Six protons and seven neutrons in the 0f7/2 shell with a hexadecapole force: bounds on the lowest I = 7/2, T = 1/2 level

Six protons and seven neutrons occupy one j = 7/2 orbit, a finite basis of 16 states. In MeV,
H = −n₀ − 0.37 n₁ + 0.33 n₂ + 0.44 n₃ − 0.11 n₄ − 0.45 n₅ + 0.33 n₆ − 0.07 n₇,
where n_J counts the pairs of angular momentum J = 0, …, 7 (isospin 1 for even J, 0 for odd). The pair energies are those of a pure hexadecapole–hexadecapole attraction, rounded. Bound E, the lowest of the three levels with total spin I = 7/2 and isospin T = 1/2.

Bounds are rounded outwards (lower ones down, upper ones up), and the certificate's collected terms down. Gaps and percentages come from the printed numbers.

⟨H⟩ depends only on the mean n_J ≥ 0, so minimizing it under any conditions that every state obeys bounds E from below. There are 13·12/2 = 78 pairs, so E ≥ 78·(−1) = −78. Written as a sum over pairs, T² fixes Y = n₀ + n₂ + n₄ + n₆ at T(T + 1)/2 + 3·13·11/8 = 54. Likewise I² fixes X = 2 n₁ + 6 n₂ + 12 n₃ + 20 n₄ + 30 n₅ + 42 n₆ + 56 n₇ at I(I + 1) + 13·11·j(j + 1) = 63/4 + 9009/4 = 2268. These sum rules give −26.420, at n₀ = 32, n₆ = 22 and n₇ = 24.

The square of the rank-k multipole operator (k = 2, …, 7) can't be negative. Recoupled into pairs, it is G_k = 13 + 2 Σ R_k(J) n_J ≥ 0, with R_k(J) = −8(−1)^J{7/2 7/2 J; 7/2 7/2 k} (a 6j symbol). The isovector one (k ≥ 1) is G′_k = 39 + 2 (Σ_(J even) − 3 Σ_(J odd)) R_k(J) n_J ≥ 0. The three holes form pairs too. In a channel of w = 2J + 1 (singlet) or 3(2J + 1) (triplet) states, reordering the operators counts h_J = n_J + w(1 − 2·13/16) ≥ 0 of them, so n₀ ≥ 15/8, n₁ ≥ 15/8, n₂ ≥ 75/8, n₃ ≥ 35/8, n₄ ≥ 135/8, n₅ ≥ 55/8, n₆ ≥ 195/8 and n₇ ≥ 75/8. The SO(5) quasi-spin Casimir gives n₀ = [(13 − v)(9 − v)/4 + t(t + 1) − 3/4]/8 at seniority v and reduced isospin t. State counting allows (v, t) = (1, 1/2) and (3, 1/2), with n₀ = 3 and 15/8, so n₀ ≤ 3.

Of these 22 inequalities the minimum violates 14. Each step imposes the violated one that raises the bound most. Only the closest runners-up are named, and bounds come from the unrounded minima.
1. G₅ = 13 − (6006 n₀ + 286 n₁ − 3146 n₂ + 78 n₃ + 2678 n₄ − 2178 n₅ + 742 n₆ − 98 n₇)/3003 is −55.7 there. Imposing G₅ ≥ 0 gives E ≥ −10.488, at n₀ ≈ 13.16, n₂ ≈ 4.64, n₅ = 24 and n₆ ≈ 36.19. In its place, G₇ (which was −51) would give −11.667, n₀ ≤ 3 would give −11.694 and G′₅ (which was −33) would give −13.059.
2. Imposing n₃ ≥ 35/8 gives E ≥ −4.101, at n₀ ≈ 11.29, n₂ ≈ 4.64, n₃ = 35/8, n₅ = 157/8 and n₆ ≈ 38.07. In its place, G′₅ (which was −44) would give −6.060, n₀ ≤ 3 would give −7.134 and G₃ (which was −52) would give −7.138.
3. G′₅ = 39 − (6006 n₀ − 858 n₁ − 3146 n₂ − 234 n₃ + 2678 n₄ + 6534 n₅ + 742 n₆ + 294 n₇)/3003 is −30.5 there. Imposing G′₅ ≥ 0 gives E ≥ −1.007, at n₀ ≈ 12.11, n₂ ≈ 11.63, n₃ = 35/8, n₅ ≈ 8.62, n₆ ≈ 30.26 and n₇ ≈ 11.00. In its place, G₃ (which was −46) would give −1.104.
4. Imposing n₀ ≤ 3 gives E ≥ 1.998, at n₀ = 3, n₂ ≈ 9.61, n₃ = 35/8, n₄ ≈ 20.70, n₅ ≈ 8.62, n₆ ≈ 20.69 and n₇ ≈ 11.00. In its place, G₇ (which was −20) would give 1.683.
5. Imposing n₁ ≥ 15/8 gives E ≥ 2.519, at n₀ = 3, n₁ = 15/8, n₂ ≈ 8.24, n₃ = 35/8, n₄ ≈ 17.93, n₅ ≈ 8.97, n₆ ≈ 24.83 and n₇ ≈ 8.78. In its place, n₆ ≥ 195/8 would give 2.461.
6. Imposing n₂ ≥ 75/8 gives E ≥ 3.081, at n₀ = 3, n₁ = 15/8, n₂ = 75/8, n₃ = 35/8, n₄ ≈ 18.24, n₅ ≈ 7.13, n₆ ≈ 23.38 and n₇ ≈ 10.62. In its place, n₇ ≥ 75/8 would give 2.701.
7. Imposing n₆ ≥ 195/8 gives E ≥ 3.199, at n₀ = 3, n₁ = 15/8, n₂ = 75/8, n₃ = 35/8, n₄ = 69/4, n₅ ≈ 7.97, n₆ = 195/8 and n₇ ≈ 9.78. In its place, G′₁ (which was −0.65) would give 3.095.
Now all 22 hold, and G₅ and G′₅ are no longer tight. For a certificate, subtract the conditions with rounded multipliers, collect terms, and give all 78 pairs the lowest coefficient:
H ≥ H − 1.1531 h₃ − 0.59769 (3 − n₀) − 0.48923 h₁ − 0.64462 h₂ − 0.11846 h₆ − 0.48615 (Y − 54) − 0.014615 (X − 2268)
≥ 72.49874 − 0.88846 n₀ − 0.88846 n₁ − 0.88846 n₂ − 0.88848 n₃ − 0.88845 n₄ − 0.88845 n₅ − 0.88844 n₆ − 0.88844 n₇
≥ 72.49874 − 78·0.88848 ≥ 3.197. The unrounded certificate, which isn't printed, proves the stronger 3.199.
Leaving out one group at a time, the linear program falls to 0.745 without the hole pairs and to 2.975 without seniority, and can spare the G′_k, the even-rank G_k or the odd-rank G_k.

Trial states in this sector bound E from above. The one of seniority 1, with n_J ≈ 3.00, 2.00, 9.44, 4.67, 17.00, 7.33, 24.56, 10.00, gives E ≤ 3.664. One of greatest G₂, with n_J ≈ 2.62, 2.29, 10.08, 4.45, 16.92, 6.88, 24.38, 10.37, gives E ≤ 4.174. The best I = 7/2, T = 1/2 vector in 16 determinants (20 ms), with n_J ≈ 2.84, 2.02, 9.38, 4.41, 17.36, 7.78, 24.42, 9.79, gives E ≤ 3.413. The best vector's excess of 0.216 MeV over 3.197 comes from the certificate's terms (multiplier times value in the unrounded state), led by 0.59769·0.160 for (3 − n₀) (44%), 0.48923·0.145 for h₁ (33%), 1.1531·0.0342 for h₃ (18%) and 0.11846·0.0493 for h₆ (3%).

For O of the form a†a†a† (T1) or a†a†a (T2), the three-body terms of O†O + OO† ≥ 0 cancel, which leaves 37 matrix conditions on the n_J, of size ≤ 8. Step 7 satisfies them all, so they gain nothing.
conditions | E ≥ | gap | time
sum rules | −26.420 | 1965% | <1 ms
linear program | 3.199 | 14% | 3 ms
+ T1 | 3.199 | 14% | 30 ms
+ T2 | 3.199 | 14% | 60 ms
Gaps to the upper bound are shares of the 1.518 MeV of binding below 4.931, the mean energy of all T = 1/2 states. So 3.199 ≤ E ≤ 3.413 MeV, with the lower bound from the unrounded certificate.

Nearby spins have these numbers of levels, two lower bounds and upper bound.
I | levels | linear program | + T1, T2 | E ≤
1/2 | 1 | 4.12 | 4.12 | 5.39
3/2 | 1 | 4.11 | 4.11 | 4.94
5/2 | 2 | 4.10 | 4.10 | 4.26
7/2 | 3 | 3.19 | 3.19 | 3.42
9/2 | 2 | 4.05 | 4.05 | 4.73
11/2 | 2 | 4.16 | 4.16 | 4.64
13/2 | 2 | 4.35 | 4.35 | 4.38
15/2 | 1 | 4.57 | 4.57 | 4.62
The lowest T = 1/2 level lies at or below 3.42. Run on all 10 possible spins, listed or not, the linear program proves that it has I = 7/2, the least bound among the rest being 4.05 at I = 9/2.